Rydberg blockade on a 27-site patch of the kagome lattice, at detuning Δ = 0

27 atoms sit on a triangular grid of spacing 1 (dots are empty):
   .   1   .   .   .   2   .
 .   3   4   5   6   7   8   .
   9   .  10   .  11   .  12
13  14  15  16  17  18  19  20
   .  21   .  22   .  23   .
 .   .  24  25  26  27   .   .
A radius of 1.3 blockades 43 pairs. No such pair may be doubly excited. In units of half the Rabi frequency, H = −Σ σˣᵢ − Δk on the allowed configurations, where k counts excited atoms and Δ = 0. Bound the lowest energy E₀.

Bounds, including those on Hψ/ψ, ⟨k⟩ and the cliques' levels, are rounded outwards (lower ones down, upper ones up). Widths come from the printed bounds.

Keeping the blockade only inside the cliques {1,3,4}, {2,7,8}, {5,6}, {9,13,14}, {10,15,16}, {11,17,18}, {12,19,20}, {21,24}, {22,25,26}, {23,27} enlarges the space, which can only lower the energy. Each clique is then a superatom whose drive grows as √size, with lowest level −√3 > −1.733 and −√2 > −1.415, so E₀ ≥ −7×1.733 − 3×1.415 = −16.376.

Off-diagonal elements are ≤ 0, so E₀ ≥ min Hψ/ψ for any ψ > 0 (Barta). The N(k) configurations with k excitations leave at most F(k) atoms free to be excited. Take ψ = 0.61ᵏ. Then Hψ/ψ (last column) is lowest for an excited set that leaves the most free:
k | N | such a set | its free atoms | F | −k/0.61 − 0.61F ≥
0 | 1 | {} | {1…27} | 27 | −16.47
1 | 27 | {1} | {2,5…27} | 24 | −16.28
2 | 308 | {1,2} | {5,6,9…27} | 21 | −16.09
3 | 1940 | {1,2,5} | {9,11…27} | 18 | −15.9
4 | 7402 | {13,21,25,27} | {1…8,10,11,12,16…20} | 16 | −16.32
5 | 17,670 | {1,5,9,15,24} | {2,7,8,11,12,17,18,19,20,22,23,26,27} | 13 | −16.13
6 | 26,349 | {1,2,5,9,15,24} | {11,12,17,18,19,20,22,23,26,27} | 10 | −15.94
7 | 23,799 | {1,5,9,15,22,24,27} | {2,7,8,11,12,18,19,20} | 8 | −16.36
8 | 12,139 | {1,2,5,9,11,15,22,24} | {12,19,20,23,27} | 5 | −16.17
9 | 3019 | {1,2,5,9,11,15,22,24,27} | {12,19,20} | 3 | −16.59
10 | 252 | {1,2,5,9,11,12,15,22,23,24} | {} | 0 | −16.4
So this ψ gives E₀ ≥ −16.59. From above, ψ = 0.55ᵏ weights the rows by N×0.3025ᵏ ≈ 1, 8.17, 28.2, 53.7, 62.0, 44.8, 20.2, 5.52, 0.851, 0.0640, 0.00162. The unrounded weights give ⟨k⟩ ≥ 3.852, so E₀ ≤ −(2/0.55)⟨k⟩ ≤ −14.00.

Now let ψ be any function of k. Barta gives E₀ ≥ −16.14 if every ratio r(k) = ψ(k+1)/ψ(k) has F(k)r(k) ≤ 16.14 − k/r(k−1). Rounding each down:
  r(0) = 16.14/27 → 0.597
  r(1) = (16.14 − 1/0.597)/24 → 0.602
  r(2) = (16.14 − 2/0.602)/21 → 0.61
  r(3) = (16.14 − 3/0.61)/18 → 0.623
  r(4) = (16.14 − 4/0.623)/16 → 0.607
  r(5) = (16.14 − 5/0.607)/13 → 0.607
  r(6) = (16.14 − 6/0.607)/10 → 0.625
  r(7) = (16.14 − 7/0.625)/8 → 0.617
  r(8) = (16.14 − 8/0.617)/5 → 0.634
  r(9) = (16.14 − 9/0.634)/3 → 0.648
and finally 16.14 − 10/0.648 ≈ 0.71 ≥ 0. This is a tridiagonal eigenproblem with squared off-diagonals (k+1)F(k) = 27, 48, 63, 72, 80, 78, 70, 64, 45, 30. Rayleigh's upper bound replaces F(k) by its mean (k+1)N(k+1)/N(k), giving 27, 2²×308/27 ≈ 45.6, 3²×1940/308 ≈ 56.7, 4²×7402/1940 ≈ 61.0, 5²×17670/7402 ≈ 59.7, 6²×26349/17670 ≈ 53.7, 7²×23799/26349 ≈ 44.3, 8²×12139/23799 ≈ 32.6, 9²×3019/12139 ≈ 20.1, 10²×252/3019 ≈ 8.35.

Or each excited atom brings its own factor:
atoms | neighbours | factor | true occupation ≈
1, 2 | 1: {3,4} | 0.62 | 0.26
13, 20 | 13: {9,14} | 0.61 | 0.26
24, 27 | 24: {21,25} | 0.78 | 0.23
3, 8 | 3: {1,4,9} | 0.62 | 0.14
5, 6 | 5: {4,6,10} | 0.71 | 0.18
9, 12 | 9: {3,13,14} | 0.61 | 0.14
21, 23 | 21: {14,15,24} | 0.62 | 0.16
25, 26 | 25: {22,24,26} | 0.61 | 0.14
4, 7 | 4: {1,3,5,10} | 0.47 | 0.07
10, 11 | 10: {4,5,15,16} | 0.53 | 0.12
14, 19 | 14: {9,13,15,21} | 0.51 | 0.07
15, 18 | 15: {10,14,16,21} | 0.59 | 0.13
16, 17 | 16: {10,15,17,22} | 0.61 | 0.13
22 | 22: {16,17,25,26} | 0.52 | 0.11
Of the 92,906 configurations, none is worse than the first of these three:
  {3,5,8,11,13,15,20,22,23,24} excited, none free: −3/0.62 − 1/0.71 − 1/0.53 − 2/0.61 − 1/0.59 − 1/0.52 − 1/0.78 ≥ −16.313
  {2,3,5,11,13,15,20,22,23,24} excited, none free: −3/0.62 − 1/0.71 − 1/0.53 − 2/0.61 − 1/0.59 − 1/0.52 − 1/0.78 ≥ −16.313
  {2,3,5,11,12,13,15,22,23,24} excited, none free: −3/0.62 − 1/0.71 − 1/0.53 − 2/0.61 − 1/0.59 − 1/0.52 − 1/0.78 ≥ −16.313
So E₀ ≥ −16.313, against −16.59 with one factor.

Barta's and Rayleigh's bounds, each optimized separately, with parameters counted after symmetry and widths relative to the 14.2247 that driving provably gains:
  ψ(k), from the two tridiagonal eigenvalues (10 parameters): [−16.1316, −14.0228], 15%
  a factor per excited atom (14 parameters, 0.4 s): [−16.2989, −14.1766], 15%
  × a function of k (23 parameters, 1 s): [−15.5734, −14.1821], 9.8%
  × a factor per free atom (35 parameters, 3 s): [−14.4314, −14.2224], 1.5%
  × pair factors at distance 2 in the blockade graph (56 parameters, 10 s): [−14.4071, −14.2227], 1.3%
  eigenvector (all 92,906 configurations, 0.5 s): [−14.2248, −14.2247]

Elsewhere ψ(k) gives [−5.82, −5.57] at Δ = −4, [−29.01, −25.20] at Δ = 2 and [−201.48, −200.41] at Δ = 20. For large Δ the ends approach −10Δ − 30/Δ and −10Δ − 8.35/Δ.